Spectral gap of a quantum graph with 14 vertices and 14 wires

The wires are AB, BE, CG, CK, GN of length 1; FG of length 2; AC, AD, BJ, DF, DL, EH, EM, FI of length 3. The Hamiltonian is −d²/dx², with ψ continuous and outgoing slopes that add up to zero at each vertex, so λ₁ = 0. Bound the gap λ₂. Does deleting a wire raise it or lower it?

Bounds are rounded outwards (lower ones down, upper ones up). Percentages and ratios come from the printed bounds.

Cutting AB, BE, BJ, CK, DL, EH, EM, FI or GN disconnects the graph, so rearrangement compares it only with an interval of the same length 31 (Nicaise): λ₂ ≥ π²/961 ≥ 0.0102.

From above, take ψ linear on each wire, with A = 2, B = 7, C = −4, D = −5, E = 10, F = −8, G = −6, H = 12, I = −10, J = 8, K = −4, L = −6, M = 12, N = −6.

wire | ℓ | ∫ψ′² | ∫ψ | ∫ψ²
AB | 1 | 25 | 9/2 | 67/3
AC | 3 | 12 | −3 | 12
AD | 3 | 49/3 | −9/2 | 19
BE | 1 | 9 | 17/2 | 73
BJ | 3 | 1/3 | 45/2 | 169
CG | 1 | 4 | −5 | 76/3
CK | 1 | 0 | −4 | 16
DF | 3 | 3 | −39/2 | 129
DL | 3 | 1/3 | −33/2 | 91
EH | 3 | 4/3 | 33 | 364
EM | 3 | 4/3 | 33 | 364
FG | 2 | 2 | −14 | 296/3
FI | 3 | 4/3 | −27 | 244
GN | 1 | 0 | −6 | 36
all | 31 | 76 | 2 | 4990/3

With its mean removed, λ₂ ≤ 76/(4990/3 − 2²/31) = 3534/77339 ≤ 0.04570.

On all such functions, ∫ψ′² − 0.045∫ψ² has the diagonal (1.562, 2.258, 2.258, 0.865, 1.562, 1.047, 2.44, 0.2883, 0.2883, 0.2883, 0.985, 0.2883, 0.2883, 0.985) and the off-diagonals −1.0075 for ℓ = 1, −0.515 for ℓ = 2 and −0.3558 for ℓ = 3. Of its pivots 1.56, 1.61, 2.14, 0.745, 0.890, 0.871, 1.61, 0.144, 0.110, 0.052, −0.132, 1.68, 0.182, 0.012, one is negative, so these functions' gap exceeds 0.045. The rest of a general ψ vanishes at the vertices, adds its energy without a cross term, and costs at least π²/9. By Cauchy–Schwarz, 1/λ₂ ≤ 1/0.045 + 9/π², so λ₂ ≥ 0.04322. Dividing the wires into equal elements, the same two arguments give:

length | nodes | lower | upper | width/upper | time
1 | 31 | 0.04395 | 0.04416 | 0.48% | 2 ms
1/2 | 62 | 0.043983 | 0.044033 | 0.11% | 6 ms
1/4 | 124 | 0.043990 | 0.044003 | 0.030% | 10 ms
1/8 | 248 | 0.0439917 | 0.0439949 | 0.0073% | 50 ms

On a wire of length ℓ, a solution of energy k² is fixed by its end values, which allows an exact count. The number of levels below k² is Σ⌊kℓ/π⌋ plus the number of negative Gaussian pivots of the vertex matrix with diagonal Σ cot kℓ and off-diagonals −1/sin kℓ.

Here every kℓ is below π, so only the pivots count.

k | pivots, A to N | count
0.20974 | 7.45, 7.67, 10.2, 3.55, 4.24, 4.15, 7.69, 0.682, 0.517, 0.238, −0.741, 7.19, 0.841, 0.00032 | 1
0.20975 | 7.44, 7.67, 10.2, 3.55, 4.24, 4.15, 7.69, 0.682, 0.517, 0.237, −0.743, 7.17, 0.841, −0.00060 | 2

The count alone gives 0.0439908 ≤ λ₂ ≤ 0.0439951, and its lower bound is 4.3 times the first one. The elements' best lower and upper bounds are sharper, so in all 0.0439917 ≤ λ₂ ≤ 0.0439949.

Deleting a wire removes both a connection and some length. The same count is repeated for each wire that lies on a loop.

deleted | trial ψ at its vertices | new λ₂ ≥ | new λ₂ ≤ | change of midpoint
AD | 2, −5 | 0.021959 | 0.021960 | −50%
AC | 2, −4 | 0.024058 | 0.024059 | −45%
DF | −5, −8 | 0.032850 | 0.032851 | −25%
CG | −4, −6 | 0.026209 | 0.026210 | −40%
FG | −8, −6 | 0.032547 | 0.032548 | −26%

Among these, the largest fall is 50%, for AD.